The order of the low levels of BH₂⁵⁺ (isosceles triangle with apex angle 150°, R = 1 bohr)

Two electrons move in the continuum around fixed nuclei: H(1) and H(2) are each a distance R from B, at an angle of 150°, where R = 1. In atomic units Ĥ = h₁ + h₂ + 1/r₁₂, with h = −∇²/2 − 1/r_H(1) − 5/r_B − 1/r_H(2). Energies omit the nuclear repulsion, 2·5/1 + 1/1.932 ≈ 10.518. The point group is C2v, with H(1) at (0, 0.97, −0.18), B at (0, 0, 0.07) and H(2) at (0, −0.97, −0.18). Levels are numbered 1¹A₁, 2¹A₁, … in each sector. How much of their order can be proved?

Bounds are rounded outwards (lower ones down, upper ones up). Gaps come from the printed numbers.

The states of h below −2.1 are counted by the eigenvalues above 1 of its Birman–Schwinger kernel. Expanding that in 1518 Sturmians, with a bound on the rest, shows that eigenvalue number 15 is at most 0.89, so there are only 14: 7×a₁ + 3×b₂ + 3×b₁ + a₂. Gaussian orbitals |i⟩ approximate those, and 6×a₁ + 3×b₁ + 3×b₂ + a₂ more allow for correlation. Bounds on their residuals prove h ≥ Σ eᵢ|i⟩⟨i| − 2.1(1 − P), where P projects on all 27. These are the main ones used below, with their radius about the centre of charge, their mean inverse distance from each kind of centre (which shows where they sit) and their e:

orbital | √⟨r²⟩ | ⟨1/r_H(1)⟩ | ⟨1/r_B⟩ | e
1a₁ | 0.354 | 1.00 | 5.00 | −14.504
1b₂ | 0.981 | 1.24 | 1.32 | −5.434
2a₁ | 1.07 | 1.08 | 1.39 | −5.090
1b₁ | 0.990 | 0.83 | 1.35 | −4.752
3a₁ | 1.1 | 0.80 | 1.36 | −4.653
4a₁ | 1.5 | 0.90 | 0.80 | −2.936

Without repulsion a configuration has its bare energy, the sum of its e. A state with an electron outside P is only known to lie above −14.504 − 2.1 = −16.604, a ceiling on every bound from these orbitals. Bazley's projection restores part of the repulsion: by Cauchy–Schwarz, 1/r₁₂ is at least the operator that is (Q r₁₂ Q)⁻¹ on a set Q of configurations and 0 elsewhere, so that replacement lowers every level. Here Q holds all 729 products, and the true Ĥ in the same space gives upper bounds (8.8 s). Each gap is relative to the level's distance below the one-electron ion at −14.502.

level | leading configuration (uncertified) | its bare energy | lower | upper | gap
1¹A₁ | (1a₁)² 98% | −14.504 − 14.504 = −29.008 | −26.270 | −26.024 | 2.1%
1³B₂ | 1a₁ 1b₂ 98% | −14.504 − 5.434 = −19.938 | −18.813 | −18.791 | 0.51%
1¹B₂ | 1a₁ 1b₂ 97% | −14.504 − 5.434 = −19.938 | −18.703 | −18.655 | 1.2%
1³A₁ | 1a₁ 2a₁ 96% | −14.504 − 5.090 = −19.594 | −18.576 | −18.558 | 0.44%
2¹A₁ | 1a₁ 2a₁ 95% | −14.504 − 5.090 = −19.594 | −18.412 | −18.346 | 1.7%
1³B₁ | 1a₁ 1b₁ 98% | −14.504 − 4.752 = −19.256 | −18.121 | −18.104 | 0.47%
2³A₁ | 1a₁ 3a₁ 95% | −14.504 − 4.653 = −19.157 | −18.068 | −18.052 | 0.45%
1¹B₁ | 1a₁ 1b₁ 95% | −14.504 − 4.752 = −19.256 | −18.008 | −17.969 | 1.1%
3¹A₁ | 1a₁ 3a₁ 94% | −14.504 − 4.653 = −19.157 | −17.946 | −17.906 | 1.2%
3³A₁ | 1a₁ 4a₁ 98% | −14.504 − 2.936 = −17.440 | −16.712 | −16.677 | 1.6%
4¹A₁ | 1a₁ 4a₁ 97% | −14.504 − 2.936 = −17.440 | −16.707 | −16.669 | 1.8%

The same calculation puts every other level at −16.604 or above, so exactly 6·1 + 5·3 = 21 states lie lower, counting each level's spin and spatial degeneracy. The proved order is 1¹A₁ < 1³B₂ < 1¹B₂ < 1³A₁ < 2¹A₁ < 1³B₁ < 2³A₁ < 1¹B₁ < 3¹A₁ < {3³A₁, 4¹A₁}, with overlapping enclosures in braces. Repulsion puts 2³A₁ below 1¹B₁, although 1a₁ 3a₁ starts 0.099 above 1a₁ 1b₁.

Separate Temple–Lehmann bounds with correlated Gaussians narrow 1¹A₁ to [−26.0367299, −26.0367138], 1³B₂ to [−18.796830, −18.796525] and 1¹B₂ to [−18.664499, −18.664107].

Where one configuration makes up at least half of both a triplet and a singlet of the same symmetry, the best of these enclosures test Hund's rule. The means are those of the pure configuration in each spin:

configuration | levels | ⟨r₁₂⟩ | ⟨1/r₁₂⟩ | singlet − triplet | lower level
1a₁ 1b₂ | 1³B₂, 1¹B₂ | 0.997, 0.935 | 1.19, 1.38 | [0.132026, 0.132723] | triplet
1a₁ 2a₁ | 1³A₁, 2¹A₁ | 1.08, 1.05 | 1.08, 1.33 | [0.146, 0.230] | triplet
1a₁ 1b₁ | 1³B₁, 1¹B₁ | 0.993, 0.931 | 1.21, 1.41 | [0.096, 0.152] | triplet
1a₁ 3a₁ | 2³A₁, 3¹A₁ | 1.05, 1.00 | 1.14, 1.36 | [0.106, 0.162] | triplet
1a₁ 4a₁ | 3³A₁, 4¹A₁ | 1.49, 1.48 | 0.781, 0.797 | [−0.030, 0.043] | undecided